Critical couplings of the logarithmic well in two dimensions, from Birman–Schwinger traces

In the continuum in two dimensions, H = −∇² − g v(r) (ħ = 1, mass ½), with v(r) = −ln r for r < 1 and v = 0 beyond. Bound states with |m| = 1 appear at couplings g₁ < g₂ < …. Bound the first two from the sums Tₙ = Σⱼ gⱼ⁻ⁿ, then repeat for |m| = 2 and for |m| = 3.

Bounds are rounded outwards (lower ones down, upper ones up). Percentages come from the printed numbers.

At zero energy the radial function is r f, with f″ + 3f′/r = −g v f and f(0) = 1. It joins 1/r at r = 1 when the Jost function D(g) = f(1) + f′(1)/2 vanishes. In f = Σ(−g)ⁿfₙ, with f₀ = 1, the step from v fₙ to fₙ₊₁ turns r^p into r^(p+2)/((p + 2)(p + 4)). Logarithms follow by differentiating in p. With D = Σ(−g)ⁿdₙ, so that dₙ₊₁ = ∫₀¹ r v fₙ dr/2:

v f₀ = −ln(r)
f₁ = 3r²/32 − r² ln(r)/8
d₁ = 1/8 = 0.125
v f₁ = −3r² ln(r)/32 + r² ln²(r)/8
f₂ = 83r⁴/27648 − 19r⁴ ln(r)/2304 + r⁴ ln²(r)/192
d₂ = 3/1024 + 1/512 = 5/1024 ≈ 0.004882813
v f₂ = −83r⁴ ln(r)/27648 + 19r⁴ ln²(r)/2304 − r⁴ ln³(r)/192
f₃ = 1031r⁶/21233664 − 181r⁶ ln(r)/884736 + 59r⁶ ln²(r)/221184 − r⁶ ln³(r)/9216
d₃ = 83/1990656 + 19/497664 + 1/82944 = 61/663552 ≈ 0.00009192949
d₄ = 689/679477248, d₅ ≈ 7.332708×10⁻⁹, d₆ ≈ 3.740656×10⁻¹¹

Decimals are shown rounded, and later steps use unrounded values. D is the determinant Π(1 − g/gⱼ) of a positive kernel, so T₁ = d₁, T₂ = d₁T₁ − 2d₂, and so on by Newton's identities:

T₂ = 1/64 − 5/512 = 3/512 = 0.005859375
T₃ = 3/4096 − 5/8192 + 61/221184 = 11/27648 ≈ 0.0003978588
T₄ = 11/221184 − 15/524288 + 61/5308416 − 689/169869312 = 539/18874368 ≈ 0.00002855725
T₅ ≈ 2.075547×10⁻⁶, T₆ ≈ 1.513293×10⁻⁷

Positivity means Tₙ^(−1/n) < g₁ < Tₙ₋₁/Tₙ. By Bonferroni's inequalities, the first zero of D cut off at order n is a lower bound for odd n and an upper one for even n. A validated node count gives 13.699680 < g₁ < 13.699681, and brackets give each printed bound's relative error, from the middle of that interval.

n | Tₙ^(−1/n) | Tₙ₋₁/Tₙ | zero at order n
1 | 8.0 (42%) | none | 8.0 (42%)
2 | 13.06 (4.7%) | 21.4 (56%) | none
3 | 13.59 (0.80%) | 14.8 (8.0%) | 12.96 (5.4%)
4 | 13.679 (0.15%) | 13.94 (1.8%) | 13.81 (0.81%)
5 | 13.6953 (0.032%) | 13.759 (0.43%) | 13.6927 (0.051%)
6 | 13.69870 (0.0072%) | 13.716 (0.12%) | 13.70005 (0.0027%)

Four traces also define a 2×2 Ritz problem, (T₁ − gT₂)(T₃ − gT₄) = (T₂ − gT₃)², or g² − (88128/643)g + 12054528/7073 = 0. Its roots G₁ ≈ 13.8306 and G₂ ≈ 123.23 give g₁ ≤ 13.84, 1.7 times closer than T₃/T₄, and g₂ ≤ 123.3. Taking G₂⁻⁴ ≈ 4.34×10⁻⁹ out of T₄ raises that trace's bound from 13.67952 to g₁ ≥ 13.68004, which removes 2.6% of its error. Taking G₁⁻² ≈ 0.0052278 out of T₂ gives g₂ ≥ 39.7, which is 21% below the node count's g₂ ≈ 49.979.

For |m| = 2, the divisor is (p + 2)(p + 6) and D = f(1) + f′(1)/4:
v f₀ = −ln(r)
f₁ = r²/18 − r² ln(r)/12
d₁ = 1/16 = 0.0625
v f₁ = −r² ln(r)/18 + r² ln²(r)/12
f₂ = 5r⁴/4096 − 17r⁴ ln(r)/4608 + r⁴ ln²(r)/384
d₂ = 1/1152 + 1/1536 = 7/4608 ≈ 0.001519097
d₃ = 319/15925248, d₄ ≈ 1.665131×10⁻⁷
T₂ = 1/256 − 7/2304 = 1/1152 ≈ 0.0008680556
T₃ = 1/18432 − 7/73728 + 319/5308416 = 103/5308416 ≈ 0.00001940315
T₄ = 103/84934656 − 7/5308416 + 319/254803968 − 212141/318504960000 ≈ 4.799266×10⁻⁷
Then g² − 327.8211g + 11444.89 = 0, so 37.99 ≤ g₁ ≤ 39.8 and, from T₃, 66.1 ≤ g₂ ≤ 289.

For |m| = 3, the divisor is (p + 2)(p + 8) and D = f(1) + f′(1)/6:
v f₀ = −ln(r)
f₁ = 5r²/128 − r² ln(r)/16
d₁ = 1/24 ≈ 0.04166667
v f₁ = −5r² ln(r)/128 + r² ln²(r)/16
f₂ = 331r⁴/512000 − 53r⁴ ln(r)/25600 + r⁴ ln²(r)/640
d₂ = 5/12288 + 1/3072 = 3/4096 ≈ 0.0007324219
d₃ = 2453/331776000, d₄ ≈ 4.903868×10⁻⁸
T₂ = 1/576 − 3/2048 = 5/18432 ≈ 0.0002712674
T₃ = 5/442368 − 1/32768 + 2453/110592000 = 41/13824000 ≈ 2.965856×10⁻⁶
T₄ = 41/331776000 − 5/25165824 + 2453/7962624000 − 49981/254803968000 = 521/14155776000 ≈ 3.680476×10⁻⁸
Then g² − 613.8224g + 42093.51 = 0, so 72.2 ≤ g₁ ≤ 78.7 and, from T₃, 103 ≤ g₂ ≤ 536.

In these two cases node counts give g₁ ≈ 38.324 and 73.690, and g₂ ≈ 90.640 and 141.89, so g₂/g₁ goes from 3.65 to 2.37 and 1.93. Bargmann's 1/T₁ now falls short of g₁ by 58% and 67%, and T₂^(−1/2) by 11% and 18%. These intervals don't order the second |m| = 1 level and the first |m| = 3 level, which the node count puts at g ≈ 49.979 and 73.690.